Two-sided bounds on the three lowest D levels of charges −2, −1, +3 with masses 2, 1, ∞

Particles 1, 2 and 3 have charges −2, −1, +3 and masses 2, 1, ∞, and move in continuous space. With ħ = 1,
H = p₁²/4 + p₂²/2 − 6/r₁ − 3/r₂ + 2/r₁₂,
where r₁ and r₂ are measured from particle 3.
The D sector has L = 2 and even parity. Its continuum starts at E∞ = −36, the 1s energy of the pair (1, 3). Enclose its lowest levels E₁ ≤ E₂ ≤ E₃, relative to the binding energies Bₖ = E∞ − Eₖ.

Bounds and the final ranges are rounded outwards (lower ends down, upper ends up). Gaps, shortfalls and percentages in the text come from the printed numbers, unless stated otherwise.

Dropping the repulsion. Removing the positive term 2/r₁₂ lowers every level and leaves the hydrogenic energies −36/n₁² − 4.5/n₂², of which those with both particles above 1s lie in the continuum. So E₁ ≥ −36.500000 (1s3d), E₂ ≥ −36.281250 (1s4d), E₃ ≥ −36.180000 (1s5d) and E₄ ≥ −36.125000 (1s6d). Particle 1's orbital is named first. The radial functions begin 1s ∝ exp(−12r₁), 3d ∝ r₂² exp(−r₂), 4d ∝ r₂²(1 − 0.25r₂) exp(−0.75r₂), 5d ∝ r₂²(1 − 0.4r₂ + 0.0343r₂²) exp(−0.6r₂) and 6d ∝ r₂²(1 − 0.5r₂ + (1/14)r₂² − 0.00298r₂³) exp(−0.5r₂).

Bazley's projection. Part of the repulsion can be put back: summed over the lowest j of these states, Cauchy–Schwarz gives 1/r₁₂ ≥ Σ |m⟩(D⁻¹)ₘₙ⟨n| with Dₘₙ = ⟨m|r₁₂|n⟩. For 1s3d, 1s4d, 1s5d and 1s6d,
D ≈ [3.50, −1.13, −0.442, −0.259; −1.13, 7.00, −2.06, −0.809; −0.442, −2.06, 11.5, −3.17; −0.259, −0.809, −3.17, 17.0],
2D⁻¹ ≈ [0.618, 0.118, 0.0516, 0.0246; 0.118, 0.330, 0.0721, 0.0309; 0.0516, 0.0721, 0.200, 0.0416; 0.0246, 0.0309, 0.0416, 0.127],
whose diagonal keeps 93%, 88%, 83% and 76% of their mean repulsions 0.667, 0.375, 0.240 and 0.167. Adding such a matrix, unrounded, to the j energies and diagonalizing gives the bounds below, for some of the j tried. States left out keep their energies, and are named in brackets where they set a bound.
j | up to | E₁ ≥ | E₂ ≥ | E₃ ≥ | E₄ ≥
1 | 1s3d | −36.281250 (1s4d) | −36.180000 (1s5d) | −36.125000 (1s6d) | −36.091837 (1s7d)
2 | 1s4d | −36.180000 (1s5d) | −36.125000 (1s6d) | −36.091837 (1s7d) | −36.070313 (1s8d)
3 | 1s5d | −36.125000 (1s6d) | −36.091837 (1s7d) | −36.070313 (1s8d) | −36.055556 (1s9d)
4 | 1s6d | −36.091837 (1s7d) | −36.070313 (1s8d) | −36.055593 | −36.055556 (1s9d)
5 | 1s7d | −36.070313 (1s8d) | −36.055596 | −36.055556 (1s9d) | −36.045000 (1s10d)
12 | 1s14d | −36.055596 | −36.031268 | −36.020010 | −36.020000 (1s15d)
13 | 1s15d | −36.055596 | −36.031268 | −36.020010 | −36.017579 (1s16d)
14 | 1s16d | −36.055596 | −36.031268 | −36.020010 | −36.015571 (1s17d)
15 | 1s17d | −36.055596 | −36.031268 | −36.020010 | −36.013895

Temple and Lehmann. Take the bound on E₄, rounded down, as ρ = −36.0139. No level lies between E₃ and ρ, so (H − E₃)(H + 36.0139) ≥ 0. Any ψ with ⟨H⟩ < −36.0139 and variance σ² then gives E₃ ≥ ⟨H⟩ − σ²/(−36.0139 − ⟨H⟩). Temple's bound uses the third Rayleigh–Ritz function, and Lehmann's the function that maximizes the right-hand side, among
ψ = [w₂²P(Ω) + w₁w₂P(Ω − 2) + w₁²P(Ω − 4)] exp(−12r₁ − 0.15r₂) + [w₂²P(Ω − 1) + w₁w₂P(Ω − 2)] exp(−9.2r₁ − 9.2r₂),
where wⱼ = xⱼ + iyⱼ, and each P(n) is any polynomial of degree n in r₁, r₂, r₁₂ (absent for n < 0). For φ = w₂² exp(−12r₁ − 0.15r₂), with θᵢ the angle at particle i,
Hφ/φ ≈ −36.011 − 2.55/r₂ + 2/r₁₂,
[H, r₁₂]φ/φ ≈ −3.5/r₁₂ + 6 cos θ₁ + 0.15 cos θ₂ + 2w₁/(w₂r₁₂),
so a factor 1 + (4/3)r₁₂ cancels φ's pole at r₁₂ = 0. The table gives the Ritz upper bound, that function's variance, the two lower bounds, and the gap from Lehmann to Ritz.
Ω | terms | Ritz | σ² | Temple | Lehmann | gap/B₃ | seconds
1 | 5 | −0.035 | 432 | – | – | – | 0.01
2 | 16 | −36.0178 | 1.53e-5 | −36.0218 | −36.0204 | 0.13 | 0.04
3 | 38 | −36.01933 | 1.18e-5 | −36.0216 | −36.02015 | 0.041 | 0.08
4 | 76 | −36.01986 | 6.23e-6 | −36.0210 | −36.02010 | 0.012 | 0.2
5 | 135 | −36.019982 | 3.28e-6 | −36.02053 | −36.020054 | 0.0036 | 0.6
6 | 220 | −36.019998 | 2.22e-6 | −36.02037 | −36.020023 | 0.0013 | 2
Up to Ω = 1 the Ritz value exceeds −36.0139, so no lower bound is given. Interval arithmetic certifies −36.020023 ≤ E₃ ≤ −36.019998, and the upper bound gives the scale B₃ ≈ 0.02000.

A certificate of 10 terms:
ψ = (1 + 0.0464r₂ + 0.000335r₁₂ − 0.0146r₂² − 0.0000321r₂r₁₂ + 0.00041r₂³ + 0.000000682r₂²r₁₂ + 0.0000000000112r₁r₁₂²) w₂² exp(−12r₁ − 0.15r₂) + (−0.000959 + 0.000048r₂) w₁w₂ exp(−12r₁ − 0.15r₂)
has ⟨H⟩ ≈ −36.016604 and σ² ≈ 9.58e-6. Subtracting 9.58e-6/0.002704 gives E₃ ≥ −36.02015, which is 0.0076 B₃ short of the upper bound. Refitting without each term in turn, with unrounded coefficients, multiplies the shortfall by 1.1, 1.0, 1.0, 1.3, 1.0, 2.2, 1.0, 1.0, 1.0, 1.0. With so few terms the bound is still weaker than Bazley's −36.020010.

Lehmann's bound on E₃ at Ω = 4, with other proved values of ρ, each rounded down, and its shortfall from the upper bound −36.019998:
level that ρ bounds, and how | ρ | E₃ ≥ | shortfall/B₃
E₄, Bazley, j = 13 | −36.01758 | −36.0220 | 0.10
E₄, as above | −36.0139 | −36.02010 | 0.0051

Level 2. The lower bound on E₃, rounded down, now serves as ρ = −36.0201, with
ψ = [w₂²P(Ω) + w₁w₂P(Ω − 2) + w₁²P(Ω − 4)] exp(−12r₁ − 0.19r₂) + [w₂²P(Ω − 1) + w₁w₂P(Ω − 2)] exp(−9.2r₁ − 9.2r₂). Its first term has Hφ/φ ≈ −36.018 − 2.43/r₂ + 2/r₁₂.
Ω | terms | Ritz | σ² | Temple | Lehmann | gap/B₂ | seconds
1 | 5 | −36.0286 | 3.38e-5 | −36.0326 | −36.0320 | 0.11 | 0.02
2 | 16 | −36.03068 | 1.98e-5 | −36.0326 | −36.03160 | 0.029 | 0.05
3 | 38 | −36.03117 | 8.31e-6 | −36.03193 | −36.03152 | 0.011 | 0.1
4 | 76 | −36.031244 | 4.67e-6 | −36.03167 | −36.03139 | 0.0047 | 0.3
5 | 135 | −36.031249 | 3.31e-6 | −36.03155 | −36.03136 | 0.0036 | 0.6
6 | 220 | −36.031250 | 2.39e-6 | −36.03147 | −36.031339 | 0.0028 | 2
So −36.031339 ≤ E₂ ≤ −36.031250, and the upper bound gives the scale B₂ ≈ 0.03125.

A certificate of 9 terms:
ψ = (1 − 0.05r₂ + 0.00081r₁₂ − 0.000000038r₁r₂ − 0.000069r₂r₁₂ − 0.000098r₂³ + 0.0000053r₁r₂² + 0.00000061r₂r₁₂² − 0.0000053r₁r₁₂²) w₂² exp(−12r₁ − 0.19r₂)
has ⟨H⟩ ≈ −36.025709 and σ² ≈ 3.26e-5. Subtracting 3.26e-5/0.005609 gives E₂ ≥ −36.03153, which is 0.0090 B₂ short of the upper bound. Refitted without each term in turn, the shortfall grows by factors of 2.1, 1.3, 1.1, 1.0, 1.0, 2.2, 1.0, 1.0, 1.0. With so few terms the bound is still weaker than Bazley's −36.031268.

Where the slack in E₂ is. By quadrature, each range of the larger distance holds these shares of the Ritz function's probability and variance:
max(r₁, r₂) | probability at Ω = 4 | σ² at Ω = 2 | σ² at Ω = 4
below 0.04 | < 0.1% | < 0.1% | < 0.1%
0.04 to 0.9 | < 0.1% | 0.8% | 6.6%
0.9 to 20 | 39.9% | 80.6% | 81.4%
20 to 50 | 60.1% | 14.0% | 7.6%
above 50 | < 0.1% | 4.6% | 4.4%

Level 1. The lower bound on E₂, rounded down, now serves as ρ = −36.0314, with
ψ = [w₂²P(Ω) + w₁w₂P(Ω − 2) + w₁²P(Ω − 4)] exp(−12r₁ − 0.56r₂) + [w₂²P(Ω − 1) + w₁w₂P(Ω − 2)] exp(−9.2r₁ − 9.2r₂). Its first term has Hφ/φ ≈ −36.1568 − 1.32/r₂ + 2/r₁₂.
Ω | terms | Ritz | σ² | Temple | Lehmann | gap/B₁ | seconds
0 | 1 | −36.029 | 0.00335 | – | – | – | 0.01
1 | 5 | −36.0507 | 7.39e-4 | −36.089 | −36.069 | 0.33 | 0.01
2 | 16 | −36.0545 | 2.48e-4 | −36.066 | −36.0568 | 0.041 | 0.03
3 | 38 | −36.05536 | 9.69e-5 | −36.0595 | −36.05574 | 0.0068 | 0.07
4 | 76 | −36.055525 | 3.46e-5 | −36.0570 | −36.055593 | 0.0012 | 0.2
5 | 135 | −36.055551 | 8.39e-6 | −36.05590 | −36.055566 | 2.7e-4 | 0.6
6 | 220 | −36.0555555 | 1.74e-6 | −36.055628 | −36.0555589 | 6.1e-5 | 2
Up to Ω = 0 the Ritz value exceeds −36.0314, so no lower bound is given. At Ω = 2, by the unrounded values, Lehmann gives up about 7.5e-4 in ⟨H⟩ to cut σ² from 2.48e-4 to 6.67e-5. So −36.0555589 ≤ E₁ ≤ −36.0555555, and the upper bound gives the scale B₁ ≈ 0.05556.

A certificate of 8 terms:
ψ = (1 + 0.32r₂ + 0.016r₁₂ − 0.023r₁r₂ + 0.023r₁r₁₂ − 0.0016r₁₂² + 0.0054r₂³ + 0.00006r₁₂³) w₂² exp(−12r₁ − 0.56r₂)
has ⟨H⟩ ≈ −36.055021 and σ² ≈ 1.76e-5. Subtracting 1.76e-5/0.023621 gives E₁ ≥ −36.05577, which is 0.0039 B₁ short of the upper bound. Refitted without each term in turn, the shortfall grows by factors of 26, 21, 1.5, 1.8, 1.8, 1.3, 62, 1.2. With so few terms the bound is still weaker than Bazley's −36.055596.

Uncertified moments of three trial functions for E₁, where a cusp is the mean logarithmic slope of ψ at contact:
function | Ritz, Ω = 2 | Lehmann, Ω = 2 | Ritz, Ω = 6
⟨r₁⟩ | 0.1250 | 0.1250 | 0.1250
⟨r₂⟩ | 9.550 | 8.875 | 10.50
⟨r₁₂⟩ | 9.551 | 8.876 | 10.50
⟨1/r₁₂⟩ | 0.1187 | 0.1280 | 0.1111
cusp in r₁ (Kato's value: −12) | −12.00 | −12.00 | −12.00

What follows. Far out, particle 2 feels −1/r, so B = 0.5/ν² defines an effective quantum number ν. For E₂ and E₃ Lehmann's bound is not the best one, and the better one is used for Bₖ. The last 3 columns show how far each lower bound falls short of the best upper one, divided by that level's scale.
k | Bₖ | ν | no repulsion | Bazley | Lehmann
1 | 0.0555555 to 0.0555589 | 2.99990 to 3.00001 | 8.0 | 7.3e-4 | 6.1e-5
2 | 0.031250 to 0.031268 | 3.998 to 4.000 | 8.0 | 5.8e-4 | 0.0028
3 | 0.019998 to 0.020010 | 4.998 to 5.001 | 8.0 | 6.0e-4 | 0.0013